A strict-correlation bound on the ground state of four electrons hopping on 5 sites of a triangular lattice

A finite lattice model has four spin-½ electrons, at most two per site. Along two unit vectors at 60°, the sites are A (1,0), B (0,1), C (1,1), D (0,2), E (1,2):

   A
  B C
   D E

The Coulomb pair energy 60/r is rounded to w = 60, 35, 30 at squared distances r² = 1, 3, 4. A pair on one site has w = 90. With n_i counting the particles on site i, the Hamiltonian is Ĥ = T + W, where W is the total repulsion and T hops with amplitude −t = −15 along the bonds AB, AC, BC, BD, CD, CE, DE. E₀ is its lowest eigenvalue.

Bounds are rounded outwards (lower ones down, upper ones up). Gaps come from the printed numbers.

The pair energies are
   A  B  C  D  E
A 90 60 60 35 30
B    90 60 60 35
C       90 60 60
D          90 60
E             90

Upper bounds. Without hopping, a best configuration (list of occupied sites) is AADE, with repulsion 90 + 35 + 30 + 35 + 30 + 60 = 280, so E₀ ≤ 280. A trial vector from diagonalizing 100 states of least |S_z| gives E₀ ≤ 203.85, with ⟨n⟩ = A 1.19, B 0.65, C 0.31, D 0.65, E 1.19 (rounding makes them total 3.99). Gaps are relative to the 76.15 that hopping gains.

Lower bounds. For any potential u, Ĥ = (T + Σ u_i n_i) + (W − Σ u_i n_i). The first part describes free fermions, and is at least the sum of its lowest filled levels, which are rounded down here. The second is classical, and is at least its minimum over the 45 configurations.
1. Take u = 0. The filled levels sum to −2·44.04 − 2·9.28 = −106.64. The classical minimum is 280, at AADE (tied with ABDE and ABEE). So E₀ ≥ 173.36 (gap 40%).
2. Take the mean field of the trial occupations, Σ_{j≠i} w_ij ⟨n_j⟩ + 45⟨n_i⟩, rounded and shifted: u = (0, 30, 65, 30, 0). The filled levels sum to −2·19.50 − 2·4.55 = −48.10. The classical minimum is 390 − 190 = 200, at BCCD. So E₀ ≥ 151.90 (gap 68%).
3. Maximize over u, which is Kohn–Sham theory with the strictly correlated functional, and round: u = (0, 0, 25, 0, 0). The filled levels sum to −2·38.02 − 2·9.28 = −94.60. The classical minimum is 280 + 0 = 280, at AADE (tied with ABCE, ABDE, ABEE and ACDE). So E₀ ≥ 185.40 (gap 24%).

Before u is rounded, mixtures of the free ground states and of the classical minima share one density, A 1.00, B 0.82, C 0.36, D 0.82, E 1.00 (uncertified). The determinant of the filled levels is itself a trial state, with energy at most 214.5. The gap of 18.45 has two sources: the trial vector lies 6.44 above step 3's sum of levels and 12.01 above its classical minimum. Eight of the vector's likeliest configurations are
configuration | repulsion W | Σu | W − Σu above its minimum | probability
ABDE | 60 + 35 + 30 + 60 + 35 + 60 = 280 | 0 | 0 | 0.227
AADE | 90 + 35 + 30 + 35 + 30 + 60 = 280 | 0 | 0 | 0.145
ABEE | 60 + 30 + 30 + 35 + 35 + 90 = 280 | 0 | 0 | 0.145
ABCE | 60 + 60 + 30 + 60 + 35 + 60 = 305 | 25 | 0 | 0.069
ACDE | 60 + 35 + 30 + 60 + 60 + 60 = 305 | 25 | 0 | 0.069
AAEE | 90 + 30 + 30 + 30 + 30 + 90 = 300 | 0 | 20 | 0.059
AACE | 90 + 60 + 30 + 60 + 30 + 60 = 330 | 25 | 25 | 0.029
ACEE | 60 + 30 + 30 + 60 + 60 + 90 = 330 | 25 | 25 | 0.029

Changing the hopping, with u optimized anew and each gap relative to that hopping's gain:
t | E₀ ≥, with u = 0 | E₀ ≥, best u | E₀ ≤ | gap
1 | 272.8 | 275.24 | 277.63 | 101%
3 | 258.6 | 264.36 | 270.87 | 71%
10 | 208.9 | 219.59 | 234.81 | 34%
15 | 173.3 | 185.40 | 203.85 | 24%
30 | 66.7 | 80.47 | 103.51 | 13%
100 | −430.7 | −415.48 | −388.13 | 4.1%